A one-dimensional atom A₂B₂C with contact forces

The real line holds two bosons A of mass 1 and charge −1, two bosons B of mass 4 and charge −1 and a fixed centre C of charge 1. H = Σpᵢ²/2mᵢ + Σgᵢⱼδ(xᵢ − xⱼ) over ten pairs (ħ = 1), with the charges' products g(AA) = 1, g(AB) = 1, g(AC) = −1, g(BB) = 1 and g(BC) = −1. Is A₂B₂C stable, and where is the bottom E of its spectrum?

Decimal bounds are rounded outwards (lower ones down, upper ones up). Percentages come from the printed bounds.

A pair of reduced mass μ has the cusp exp(−κ|x|), with κ = −μg: κ(AA) = −1 × 1/2 = −1/2, κ(AB) = −1 × 4/5 = −4/5, κ(AC) = 1 × 1 = 1, κ(BB) = −1 × 2 = −2 and κ(BC) = 1 × 4 = 4. So AC is bound at −½ × 1 × 1 = −1/2 and BC is bound at −½ × 4 × 1 = −2.

Share each particle's kinetic energy equally among its attractive pairs (one for A, one for B), which then have reduced masses μ(AC) = 1 and μ(BC) = 4. Dropping the AA, AB and BB repulsion leaves E ≥ −Σμg²/2 = −5.

Barta: E is at least the least Hψ/ψ of any positive ψ. The product ψ of the ten cusps cancels every δ, and decays in each gap at the rate a = Σκ of the pairs spanning it. With vᵢ = −∂ᵢ ln ψ/mᵢ, the 16 orderings up to reflection have
ordering | a | v | Hψ/ψ = −Σ½mv²
AABBC | −11/10, −6/5, 12/5, 10 | 11/10, 1/10, −9/10, −19/10, 0 | −189/20
AABCB | −11/10, −6/5, 12/5, 2/5 | 11/10, 1/10, −9/10, 0, 1/10 | −9/4
AACBB | −11/10, −6/5, 24/5, 2/5 | 11/10, 1/10, 0, 11/10, 1/10 | −61/20
ABABC | −11/10, 9/10, 12/5, 10 | 11/10, −1/2, −3/2, −19/10, 0 | −189/20
ABACB | −11/10, 9/10, 12/5, 2/5 | 11/10, −1/2, −3/2, 0, 1/10 | −9/4
ABBAC | −11/10, 9/10, 69/10, 10 | 11/10, −1/2, −3/2, −31/10, 0 | −1041/100
ABBCA | −11/10, 9/10, 69/10, −11/10 | 11/10, −1/2, −3/2, 0, −11/10 | −621/100
ABCAB | −11/10, 9/10, 9/10, 2/5 | 11/10, −1/2, 0, 1/2, 1/10 | −5/4
ABCBA | −11/10, 9/10, 9/10, −11/10 | 11/10, −1/2, 0, 1/2, −11/10 | −221/100
ACABB | −11/10, 69/10, 24/5, 2/5 | 11/10, 0, 21/10, 11/10, 1/10 | −21/4
ACBAB | −11/10, 69/10, 9/10, 2/5 | 11/10, 0, 3/2, 1/2, 1/10 | −21/4
BAABC | 2/5, 9/10, 12/5, 10 | −1/10, −1/2, −3/2, −19/10, 0 | −849/100
BAACB | 2/5, 9/10, 12/5, 2/5 | −1/10, −1/2, −3/2, 0, 1/10 | −129/100
BABAC | 2/5, 9/10, 69/10, 10 | −1/10, −1/2, −3/2, −31/10, 0 | −189/20
BACAB | 2/5, 9/10, 9/10, 2/5 | −1/10, −1/2, 0, 1/2, 1/10 | −29/100
BBAAC | 2/5, 24/5, 69/10, 10 | −1/10, −11/10, −21/10, −31/10, 0 | −189/20
The least value, in ABBAC, proves E ≥ −1041/100 = −10.4100. The rate between A₂ and B₂C is −6/5, so ψ is not normalizable and is no trial state.

The v need not be a gradient. Squaring ∂ᵢ + mᵢvᵢ proves E ≥ −max Σ½mv² whenever the separation speeds of two neighbours, before and after their exchange, add up to at least −2g: −2 for AA, −2 for AB, 2 for AC, −2 for BB and 2 for BC. The centre C keeps v = 0. The optimum rounds to this, with v reversed and negated in mirror images.
ordering | v | Σ½mv²
AABBC | 0, 0, −0.17, −1.17, 0 | 2.7956
AABCB | 0, 0, −0.83, 0, 0.83 | 2.7556
AACBB | 0, 0, 0, 1.17, 0.17 | 2.7956
ABABC | −0.01, −0.02, −0.86, −1.03, 0 | 2.49245
ABACB | −0.05, −0.13, −1.09, 0, 0.99 | 2.5893
ABBAC | 0, −0.06, −0.36, −2.06, 0 | 2.3882
ABBCA | 0, −0.17, −1.17, 0, 0 | 2.7956
ABCAB | −0.32, −1.01, 0, 0.98, 0.09 | 2.5878
ABCBA | 0, −0.83, 0, 0.83, 0 | 2.7556
ACABB | −0.66, 0, 2.04, 0.31, 0.03 | 2.4926
ACBAB | −0.61, 0, 1.01, 0.85, 0.03 | 2.5893
BAABC | −0.01, −0.21, −0.49, −1.06, 0 | 2.3895
BAACB | −0.01, −0.34, −0.93, 0, 0.99 | 2.45065
BABAC | 0.03, −0.21, −0.41, −1.56, 0 | 1.57685
BACAB | −0.2, −1.2, 0, 1.2, 0.2 | 1.6
BBAAC | −0.02, 0, −0.9, −1.54, 0 | 1.5916
In AABCB, for instance, AA has 2 × 0 = 0, AB has −0.83 − 0.96 = −1.79 with ABACB, BC has 0.83 + 1.17 = 2 with AACBB and CB has 0.83 + 1.17 = 2 with AABBC. Hence E ≥ −2.7956.

For an upper bound, let the rate in a gap depend freely on the two groups that it separates: a = 0.01 for A–AB₂C, 2.5 for B–A₂BC, 7.4 for C–A₂B₂, 0.01 for A₂–B₂C, 2.6 for AB–ABC, 7.4 for AC–AB₂, 7.3 for B₂–A₂C and 2.6 for BC–A₂B.
ordering | probability | v | Σ½mv² | contacts Σga
AABBC | 0.1339 | −0.01, 0, −0.6475, −1.2, 0 | 3.719 | 0.01 + 0.01 + 2.6 − 7.4 = −4.78
AABCB | 0.3962 | −0.01, 0, −0.6475, 0, 0.625 | 1.620 | 0.01 + 0.01 − 2.6 − 2.5 = −5.08
AACBB | 0.1411 | −0.01, 0, 0, 1.2, 0.625 | 3.661 | 0.01 − 0.01 − 7.3 + 2.5 = −4.8
ABABC | 0.0005 | −0.01, −0.6475, 0, −1.2, 0 | 3.719 | 0.01 + 2.6 + 2.6 − 7.4 = −2.19
ABACB | 0.0015 | −0.01, −0.6475, 0, 0, 0.625 | 1.620 | 0.01 + 2.6 − 2.6 − 2.5 = −2.49
ABBAC | 0.0002 | −0.01, −0.6475, −1.2, 0, 0 | 3.719 | 0.01 + 2.6 + 7.4 − 7.4 = 2.61
ABBCA | 0.1339 | −0.01, −0.6475, −1.2, 0, 0.01 | 3.719 | 0.01 + 2.6 − 7.4 − 0.01 = −4.8
ABCAB | 0.0015 | −0.01, −0.6475, 0, 0.1, 0.625 | 1.625 | 0.01 − 2.6 − 2.6 + 2.5 = −2.69
ABCBA | 0.1905 | −0.01, −0.6475, 0, 0.6475, 0.01 | 1.677 | 0.01 − 2.6 − 2.6 + 0.01 = −5.18
ACABB | 0.0002 | −0.01, 0, 0.1, 1.2, 0.625 | 3.666 | −0.01 − 7.4 + 7.3 + 2.5 = 2.39
ACBAB | 0.0005 | −0.01, 0, 1.2, 0.1, 0.625 | 3.666 | −0.01 − 7.4 + 2.6 + 2.5 = −2.31
BAABC | under 0.0001 | −0.625, −0.1, 0, −1.2, 0 | 3.666 | 2.5 + 2.6 + 2.6 − 7.4 = 0.3
BAACB | under 0.0001 | −0.625, −0.1, 0, 0, 0.625 | 1.568 | 2.5 + 2.6 − 2.6 − 2.5 = 0
BABAC | under 0.0001 | −0.625, −0.1, −1.2, 0, 0 | 3.666 | 2.5 + 2.6 + 7.4 − 7.4 = 5.1
BACAB | under 0.0001 | −0.625, −0.1, 0, 0.1, 0.625 | 1.573 | 2.5 − 2.6 − 2.6 + 2.5 = −0.2
BBAAC | under 0.0001 | −0.625, −1.2, −0.1, 0, 0 | 3.666 | 2.5 + 7.3 + 7.4 − 7.4 = 9.8
The unrounded entries give E ≤ −2.4848, and sums of 3, 8 and 24 such functions, with identical particles told apart and then symmetrized, give −2.5309, −2.5558 and −2.5757 (4.6 s).

Against E ≤ −2.5757, relative gaps are 94% for shared kinetic energy, 304% for Barta and 7.8% for the unrounded v, whose bound is −2.7778 (50 ms). Dropping the AA repulsion costs less than 0.002. Dropping the AB repulsion lowers that to −3.420. Dropping the BB repulsion lowers that to −4.001.

The same bound on the fragments gives thresholds of at least −2.7778 for A + AB₂C, at least −2.7778 for A₂ + B₂C, at least −2.0401 for B + A₂BC, at least −2.0292 for AB + ABC, −2 for BC + A₂B, at least −0.6945 for B₂ + A₂C, −1/2 for AC + AB₂ and 0 for C + A₂B₂. The upper bound is not below the value for A + AB₂C, so stability is left open.